Quantum free energy of two trapped particles with a double-well bond at T = 1/2

With ħ and Boltzmann's constant 1, H = (p_x² + p_y²)/2 + V on the whole plane, and V = x² + y² − (5/4)(x − y)² + (1/8)(x − y)⁴. Bound F = −T ln Z, where Z = tr e^(−H/T).

Bounds are rounded outwards (lower ones down, upper ones up), and the gaps between them come from the printed numbers, unless stated otherwise.

Expanded, V = (1/8)x⁴ − (1/2)x³y + (3/4)x²y² − (1/2)xy³ + (1/8)y⁴ − (1/4)x² + (5/2)xy − (1/4)y².

Take a Gaussian state centred at 0 with covariances [8/15, −2/15; −2/15, 8/15] in position and [7/10, 1/10; 1/10, 7/10] in momentum. By Wick, ⟨x⁴⟩ = 64/75, ⟨x³y⟩ = −16/75, ⟨x²y²⟩ = 8/25, ⟨xy³⟩ = −16/75, ⟨y⁴⟩ = 64/75, ⟨x²⟩ = 8/15, ⟨xy⟩ = −2/15 and ⟨y²⟩ = 8/15, so ⟨H⟩ = 7/10 + 8/75 + 8/75 + 6/25 + 8/75 + 8/75 − 2/15 − 1/3 − 2/15 = 23/30. The covariances' product has eigenvalues (n + ½)² = 8/25, 2/5, and those Bose occupations give the entropy S = Σ[(n + 1)ln(n + 1) − n ln n] ≈ 0.6553. Any state has ⟨H⟩ − TS ≥ F (Gibbs–Bogoliubov), so F ≤ 0.4391.

Oscillator states |n,m⟩ of frequencies 8/7 and 8/7 have ⟨H⟩ ≈ 0.1436n² + 0.5742nm + 0.1436m² + 0.7833n + 0.7833m + 0.6398, whose lowest values are 0.640, 1.567, 1.567, 2.781, 2.781, 3.068. By Peierls's inequality their Boltzmann factors sum to at most Z, so all those with n, m ≤ 17 together give F ≤ 0.4896.

From below, V = (7/12)x² + (5/6)xy + (7/12)y² − 25/18 + P with P = (1/8)(x² − 2xy + y² − 10/3)² ≥ 0. Dropping P lowers every level, and leaves a harmonic well with floor −25/18, Hessian [7/6, 5/6; 5/6, 7/6] and ω² = 1/3, 2. The floor plus Σ T ln(2 sinh(ω/2T)), about −1.3889 + 0.0994 + 0.6766, gives F ≥ −0.6129.

Golden–Thompson, tr e^(A+B) ≤ tr e^A e^B, puts F above its classical value: Z ≤ (T/2π) ∫e^(−V/T). The first factor is 0.07958, and interval arithmetic puts the integral at most 19.253, so F ≥ −0.2134.

Jensen's inequality for paths about their centroid (Feynman–Hibbs) smears V with variance 1/(12T) = 1/6 into (1/8)x⁴ − (1/2)x³y + (3/4)x²y² − (1/2)xy³ + (1/8)y⁴ + 2xy − 1/24. The same formula then bounds Z from below, with an integral of at least 7.308, so F ≤ 0.2711.

Another split, picked for its gap in a larger basis, is V = (3/2)x² − xy + (3/2)y² − 49/8 + P with P = (1/8)(x² − 2xy + y² − 7)². Now keep P, and let Π project on the harmonic well's states of few quanta. The levels of ΠHΠ bound F from above. Replacing P by the smaller PΠ(ΠPΠ)⁻¹ΠP (Bazley–Fox) bounds it from below, and changes only finitely many harmonic levels, so the rest sum exactly. Gaps are relative to the estimated mean energy above V's minimum, Δ ≈ 1.79.
quanta | states | F ≥ | F ≤ | gap/Δ | time
1 | 3 | −1.834 | 0.778 | 146% | <0.01 s
2 | 6 | −0.589 | 0.400 | 55% | <0.01 s
4 | 15 | 0.201 | 0.225 | 1.3% | <0.01 s
6 | 28 | 0.2106 | 0.2166 | 0.34% | 0.01 s
8 | 45 | 0.21195 | 0.21237 | 0.023% | 0.02 s
12 | 91 | 0.212034 | 0.212052 | 0.0010% | 0.04 s
16 | 153 | 0.2120384 | 0.2120393 | 5.0×10⁻⁵% | 0.09 s
With 15 states the first levels lie in [0.408, 0.415], [0.89, 0.92], [1.79, 1.89], [2.30, 2.34], [2.37, 2.40], [2.65, 3.30]. With the first split, 45 states would leave an unrounded gap of 4.9% of Δ. That split's harmonic bound beats the first row's lower bound.

These are the bounds on F over a range of temperatures, with each simple method's parameters chosen anew.
T | harmonic: F ≥ | classical: F ≥ | 153 states | Gaussian: F ≤ | Peierls: F ≤ | Hibbs: F ≤
1 | −1.429 | −0.692 | [−0.450, −0.449] | −0.146 | −0.158 | −0.435
1/2 | −0.613 | −0.214 | [0.212, 0.213] | 0.440 | 0.490 | 0.272
1/4 | −0.396 | −0.310 | [0.375, 0.376] | 0.548 | 0.616 | 0.567
1/8 | −0.345 | −0.540 | [0.407, 0.408] | 0.557 | 0.621 | 0.911